Frustrating spins 3/2 and 7/2 on a singly bridged pair of triangles

Sites 1, 2, 4, 6 have spin s = 7/2; sites 3, 5 have spin s = 3/2. H = Σ J Sᵢ·Sⱼ over 7 bonds:
J = 1 on 1–3, 2–3, 3–4, 4–5, 5–6
J = x on 1–2, 4–6
As x rises from 0, bound the first point x* at which the ground state's total spin changes.

Bounds are rounded outwards (lower ones down, upper ones up), and the intercepts and slopes of the states' lines are rounded up. Percentages come from the printed bounds.

Write H = A + xB. For x ≤ 0, Lieb–Mattis applies to the sublattices {1,2,4,6} and {3,5}, of spins 4×7/2 = 14 and 2×3/2 = 3, so S = 11. Let E be the lowest energy with S = 11, and F that of the other 17 sectors. Certified diagonalization (0.9 s) gives, at x = 0:
S | multiplets | energy ≥ | slope ⟨B⟩ ≤
7 | 536 | −26.112 | 18.471
8 | 448 | −26.926 | 19.699
9 | 352 | −27.694 | 21.144
10 | 260 | −28.424 | 22.717
11 | 180 | −29.124 | 24.368
12 | 116 | −22.731 | 24.345
13 | 68 | −15.377 | 24.313
14 | 35 | −7.020 | 24.266
The 10 sectors left out have energy ≥ −25.241.

Split B into solvable pieces:
  S₁·S₂ ≥ −(7/2)×(7/2 + 1) = −15.75
  S₄·S₆ ≥ −(7/2)×(7/2 + 1) = −15.75
So B ≥ −15.75 − 15.75 = −31.5. By Weyl, F ≥ −28.424 − 31.5x while E's state at x = 0 gives E ≤ −29.123 + 24.368x, so x* ≥ 0.699/55.868 ≥ 0.0125.

E and F are concave, so they lie above their chords and below their states' lines ⟨A⟩ + x⟨B⟩. The spin holds while one of E's lines is under F's chords, and has changed once one of F's lines is under E's chords. A coarse scan first finds the spin changed at x = 0.5, so start there.
x = 0.5: E ≥ −16.968 with line −29.083 + 24.232x, and F ≥ −26.647 (S = 1) with line −14.751 − 23.789x.
  −29.123 + 24.368x minus F's chord is −0.699 at 0 and 9.708 at 0.5, so x* ≥ 0.5×0.699/10.407 ≥ 0.033.
  −14.751 − 23.789x minus E's chord is 14.373 at 0 and −9.6775 at 0.5, so x* ≤ 0.5×14.373/24.0505 ≤ 0.30.
x = 0.2: E ≥ −24.254 with line −29.119 + 24.33x, and F ≥ −24.168 (S = 10) with line −28.1 + 19.661x.
  [0, 0.2] is safe: at worst, at 0.2, −24.253 < −24.168.
  −29.119 + 24.33x minus F's chord is −0.085 at 0.2 and 9.693 at 0.5, so x* ≥ 0.2 + 0.3×0.085/9.778 ≥ 0.202.
  −28.1 + 19.661x minus E's chord is 0.0862 at 0.2 and −1.3015 at 0.5, so x* ≤ 0.2 + 0.3×0.0862/1.3877 ≤ 0.219.
x = 0.23: E ≥ −23.5237 with line −29.1177 + 24.3223x, and F ≥ −23.7001 (S = 9) with line −26.4801 + 12.0876x.
  −29.1177 + 24.3223x minus F's chord is −0.08524 at 0.2 and 0.176529 at 0.23, so x* ≥ 0.2 + 0.03×0.08524/0.261769 ≥ 0.2097.
  −26.4801 + 12.0876x minus E's chord is 0.19142 at 0.2 and −0.176252 at 0.23, so x* ≤ 0.2 + 0.03×0.19142/0.367672 ≤ 0.2157.
x = 0.213: E ≥ −23.9372 with line −29.1186 + 24.3264x, and F ≥ −23.9328 (S = 10) with line −27.6152 + 17.2889x.
  [0.2, 0.213] is safe: at worst, at 0.213, −23.937 < −23.933.
  −29.1186 + 24.3264x minus F's chord is −0.0042768 at 0.213 and 0.176572 at 0.23, so x* ≥ 0.213 + 0.017×0.0042768/0.1808488 ≥ 0.2134.
  −27.6152 + 17.2889x minus E's chord is 0.0045357 at 0.213 and −0.115053 at 0.23, so x* ≤ 0.213 + 0.017×0.0045357/0.1195887 ≤ 0.2137.

So 0.2134 ≤ x* ≤ 0.2137. The width is 0.14% of the lower end, and Weyl's bound reached 5.9% of that end. To first order in x, S = 10 would cross at (−28.424 + 29.124)/(24.368 − 22.717) ≈ 0.424. Classical spins start to cant near 0.214. Further diagonalization finds a ground state with S = 10 at x = 0.215; S = 1 at x = 0.5; S = 0 at x = 1 and 1.5; S = 1 at x = 2, 3 and 5; S = 0 at x = 10.